Contact forces on a line: energy bounds for AAAAABB with masses 1 : 1

Particles on a continuous line, at zero total momentum, have H = Σpᵢ²/2mᵢ − Σgᵢⱼ δ(xᵢ − xⱼ), with ħ = 1, masses m_A = 1 and m_B = 1, and couplings g_AA = 1, g_AB = 4 and g_BB = 2. Like particles are bosons. Bound the bottom E of the spectrum of AAAAABB, and test its stability.

Bounds given as decimals are rounded outwards (lower ones down, upper ones up), and decimal values of ε down. Percentages come from the printed numbers.

Pairs. If the kinetic energy is shared out as Σaᵢⱼpᵢⱼ², with pᵢⱼ conjugate to xᵢ − xⱼ, each attractive pair contributes at least −g²/4a. With μ the reduced mass, the naive a = 1/(12μ) drops the pairs' overall motion, and Hall and Post's a = (mᵢ + mⱼ)/(2μΣm) does not. Their optimized version also mixes spectators' momenta into each pᵢⱼ (particles are numbered alphabetically). Percentages are gaps to the best upper bound, relative to its size.
The attractive pairs AA, AB and BB get a = (1/6, 1/6, 1/6) and E ≥ 10 × (−3/2) + 10 × (−24) − 6 = −261 (184%), or a = (2/7, 2/7, 2/7) and E ≥ 10 × (−7/8) + 10 × (−14) − 7/2 = −609/4 (66%). With p₁₂ = (p₁ − p₂)/2, p₁₆ = (p₁ − p₆)/2 − (7/54)(p₂ + p₃ + p₄ + p₅) − (2/27)p₇ and p₆₇ = (p₆ − p₇)/2, the shares can be a = (0.12345, 0.43598, 0.20906), rounded down, and E ≥ −116.79 (27%).

Orderings. Cut space into the orderings of the particles, and split each contact's g into shares y and y′ for the two orderings that meet there. In one ordering, give the particles numbers u that step up by y from left to right. Completing the squares |∂ᵢΨ + 2mᵢuᵢΨ|², with Σmu shifted to 0, absorbs those shares and leaves the energy ε = −2[Σmu² − (Σmu)²/Σm], so E ≥ min ε. One choice is y = g/2. Another is Barta's, 2mᵢuᵢ = −∂ᵢ ln ψ for ψ = exp(−Σκᵢⱼ|xᵢ − xⱼ|) with κ = μg, and then ε is ψ's local energy. Mirror images are counted together.
Here κ = 1/2 (AA), 2 (AB) and 1 (BB).
ordering | ε for y = g/2 | 2mu from ψ | its ε
AAAAABB | −41 | −6, −5, −4, −3, −2, 9, 11 | −146
AAAABAB | −671/7 | −6, −5, −4, −3, 5, 2, 11 | −118
AAAABBA | −69 | −6, −5, −4, −3, 5, 7, 6 | −98
AAABAAB | −692/7 | −6, −5, −4, 1, 1, 2, 11 | −102
AAABABA | −1013/7 | −6, −5, −4, 1, 1, 7, 6 | −82
AAABBAA | −83 | −6, −5, −4, 1, 3, 5, 6 | −74
AABAAAB | −635/7 | −6, −5, −3, 0, 1, 2, 11 | −98
AABAABA | −920/7 | −6, −5, −3, 0, 1, 7, 6 | −78
AABABAA | −161 | −6, −5, −3, 0, 3, 5, 6 | −70
ABAAAAB | −500/7 | −6, −7, −1, 0, 1, 2, 11 | −106
ABAAABA | −107 | −6, −7, −1, 0, 1, 7, 6 | −86
BAAAAAB | −41 | −11, −2, −1, 0, 1, 2, 11 | −126
Halving is limited by AABABAA, where u = (0, 1/2, 5/2, 9/2, 13/2, 17/2, 9) and E ≥ −2[889/4 − (63/2)²/7] = −161 (75%). Barta's choice is limited by AAAAABB, and gives E ≥ −146 (59%).

Best shares. Maximizing min ε, with y + y′ ≥ g at each contact, is a convex problem, whose solution is rounded here. The last column compares its multipliers with the orderings' probabilities in the best one-term trial state, each rounded so that they add up to 1.
ordering | y | ε | probability
AAAAABB | 0.5, 0.5, 0.5, 0.5, 4.01, 1 | −92.75 | 0.067 / 0.052
AAAABAB | 0.5, 0.5, 0.5, 2.99, −0.01, 3.09 | −92.99 | 0.081 / 0.072
AAAABBA | 0.5, 0.5, 0.5, 3.31, 1, 0.91 | −92.90 | 0.102 / 0.108
AAABAAB | 0.5, 0.5, 2.05, 1.01, 0.5, 3.29 | −92.67 | 0.089 / 0.082
AAABABA | 0.5, 0.5, 2.29, 0.69, 2.27, 0.71 | −92.81 | 0.113 / 0.123
AAABBAA | 0.5, 0.5, 2.53, 1, 1.73, 0.5 | −92.57 | 0.119 / 0.133
AABAAAB | 0.5, 1.16, 1.95, 0.5, 0.5, 3.43 | −92.62 | 0.089 / 0.082
AABAABA | 0.5, 1.34, 1.71, 0.5, 2.48, 0.57 | −92.66 | 0.115 / 0.123
AABABAA | 0.5, 1.52, 1.47, 1.47, 1.52, 0.5 | −93.13 | 0.061 / 0.067
ABAAAAB | 0.32, 2.84, 0.5, 0.5, 0.5, 3.55 | −92.91 | 0.081 / 0.076
ABAAABA | 0.45, 2.66, 0.5, 0.5, 2.66, 0.45 | −93.08 | 0.053 / 0.057
BAAAAAB | 3.68, 0.5, 0.5, 0.5, 0.5, 3.68 | −92.61 | 0.030 / 0.025
So E ≥ −93.13, and with six decimals in y, E ≥ −92.79 (0.98%, 0.1 s).

Upper bounds. The state exp(−Σ c × gap between neighbours) is continuous if each rate c depends only on the two groups that the gap separates, and an ordering then has weight Π1/c, as does its mirror image.
Barta's ψ has c = 6 (A|AAAABB), 11 (B|AAAAAB), 11 (AA|AAABB), 13 (AB|AAAAB), 20 (BB|AAAAA), 15 (AAA|AABB), 14 (AAB|AAAB) and 18 (ABB|AAAA), and the weighted mean of its ε gives E ≤ −90.43. Rates (6.6, 9.9, 12, 13, 18, 15, 15, 17) give −91.41, and a sum of six such terms gives −91.89 (6.0 s).

Result. The same method bounds the fragments, whose energies are the break-up thresholds. For the whole cluster, −92.79 ≤ E ≤ −91.89. The thresholds obey E(AAAABB) ≥ −66.55, E(AAABB) + E(AA) ≥ −44.59, E(AAAAAB) ≥ −40.17 and E(AAAAB) + E(AB) ≥ −31.70, and the rest are no lower than the last, so AAAAABB is stable by at least 25.